Completing the square for LiH₆⁸⁺ as a capped trigonal antiprism

Nuclei 1–3 (charge 1) are at height z = 0.2, 0.3 from the z axis, at azimuths 0°, 120° and 240°; nuclei 4–6 (charge 1) are at height z = −0.2, 0.3 from the z axis, at azimuths 60°, 180° and 300°; nucleus 7 (charge 3) is at (0,0,0.5). They are held fixed. An electron in ℝ³, at distances r₁, …, r₇ from them, has H = −½Δ − 1/r₁ − … − 1/r₆ − 3/r₇ in atomic units. We bound its ground energy E from below by an inequality that holds point by point.

Bounds are rounded outwards (lower ones down, upper ones up), and the proved floor on W also leaves a small margin. Gaps, and the percentages of them closed, come from the printed numbers.

For any real vector field F, ‖∇ψ + Fψ‖² ≥ 0 shows that E is at least the infimum of W = V + ½div F − ½|F|², V being H's potential. With unit vectors uᵢ pointing away from the nuclei, div uᵢ = 2/rᵢ. So F = u₁ + u₂ + u₃ + u₄ + u₅ + u₆ + 3u₇ cancels V exactly, but reaches |F| = 9 far away and proves only E ≥ −40.5.

The point group C₃v makes the sites within {1–3} and {4–6} equivalent. The distances are
site | to 1 | to 2 | to 3 | to 4 | to 5 | to 6 | to 7
1 | 0 | 0.520 | 0.520 | 0.5 | 0.721 | 0.5 | 0.424
4 | 0.5 | 0.5 | 0.721 | 0 | 0.520 | 0.520 | 0.762
7 | 0.424 | 0.424 | 0.424 | 0.762 | 0.762 | 0.762 | 0

Keep those cusps but let F = Σ fᵢuᵢ weaken with tᵢ = rᵢ/(rᵢ + 0.5). Then V + ½div F = Σ [(fᵢ − Zᵢ)/rᵢ + ½uᵢ·∇fᵢ], Zᵢ being the charges. Tuning the coefficients, and then searching among round ones nearby, gives
f₁ = 1 − 2.6t₁ − 1.9t₁² + 0.3t₁(t₂+t₃) + 3.1t₁(t₄+t₆) − 2t₁t₅ + 0.1t₁t₇,
f₄ = 1 − 1.3t₄ − 3.6t₄² − 0.9t₄(t₁+t₂) + 2.2t₄t₃ + t₄(t₅+t₆) + 1.8t₄t₇,
f₇ = 3 + 0.1t₇ − 2.5t₇² + 1.2t₇(t₁+t₂+t₃) − 1.2t₇(t₄+t₅+t₆),
and the others by symmetry. Far away every t is 1, so Σ fᵢ = 3×1.4 + 3×0.3 + 0.6 = 5.7 and W = −16.245. At some nearer points, in floating point, with W from the two rounded columns before it:
point | all tᵢ | all fᵢ | V + ½div F | ½F² | W
centroid | 0.39 0.39 0.39 0.45 0.45 0.45 0.46 | 0.53 0.53 0.53 0.54 0.54 0.54 2.43 | −14.336 | 1.931 | −16.267
midway 1–7 | 0.30 0.46 0.46 0.55 0.59 0.55 0.30 | 0.81 0.64 0.64 0.30 −0.14 0.30 2.64 | −12.744 | 2.293 | −15.037
midway 1–4 | 0.33 0.47 0.54 0.33 0.54 0.47 0.53 | 0.51 0.33 0.53 0.97 0.12 0.57 2.35 | −11.646 | 3.955 | −15.601
midway 1–2 | 0.34 0.34 0.47 0.46 0.53 0.53 0.40 | 0.67 0.67 0.58 0.65 0.22 0.22 2.46 | −13.638 | 2.233 | −15.871
midway 4–5 | 0.53 0.46 0.53 0.34 0.34 0.47 0.59 | 0.25 0.11 0.25 0.87 0.87 0.43 2.45 | −10.768 | 4.786 | −15.554
At a nucleus W stays finite, but can depend on the direction of approach: −14.25 ± 1.02 at 1, −12.94 ± 1.92 at 4 and −15.43 ± 0.79 at 7. The lowest value that a search finds is −16.285, at the distances 0.32, 0.32, 0.32, 0.42, 0.42, 0.42, 0.40 from the nuclei. Points prove nothing between them, so interval arithmetic covers space, up to symmetry, with about 90000 boxes, and proves W ≥ −16.3 in all of them and beyond. Hence E ≥ −16.3.

W is concave in the coefficients, so tuning them is a convex problem. The proved floors below come from unrounded coefficients, tuned with a penalty on their size and a margin far away to spare boxes; the last column is the optimum without those, on sample points and uncertified. If ten million boxes give no proof, the penalty is raised, and the table counts only the last try. Gaps are measured from the top of −15.7606 ≤ E ≤ −15.7512, which 14 Sturmian shells give in 1.7 s.
terms in fᵢ | coefficients | E ≥ | gap/(−E) | boxes | time | optimum
tᵢ | 3 | −21.3 | 35% | 3000 | 0.3 s | −21.2
up to tᵢ² | 6 | −19.5 | 24% | 8000 | 0.2 s | −19.3
up to tᵢ⁴ | 12 | −17.6 | 12% | 100000 | 0.8 s | −17.5
up to tᵢ², tᵢtⱼ | 16 | −16.2 | 2.8% | 1000000 | 8.6 s | −16.15
up to tᵢ³, tᵢtⱼ | 19 | −15.93 | 1.1% | 2000000 | 11 s | −15.92
up to tᵢ⁴, tᵢtⱼ, tᵢ²tⱼ, tᵢtⱼ² | 42 | −15.818 | 0.42% | 6000000 | 37 s | −15.784

From the optimum −19.3, two more powers of tᵢ close 51% of the gap, and the products tᵢtⱼ instead close 89%. Leaving out one product and its symmetric partners lowers the optimum −16.15 to −16.28 for t₁t₄ (0.5 apart), but widens the fourth row's optimal gap by under a fifth for t₁t₂ (0.520 apart), t₁t₅ (0.721 apart), t₁t₇ (0.424 apart), t₄t₅ (0.520 apart) or t₄t₇ (0.762 apart).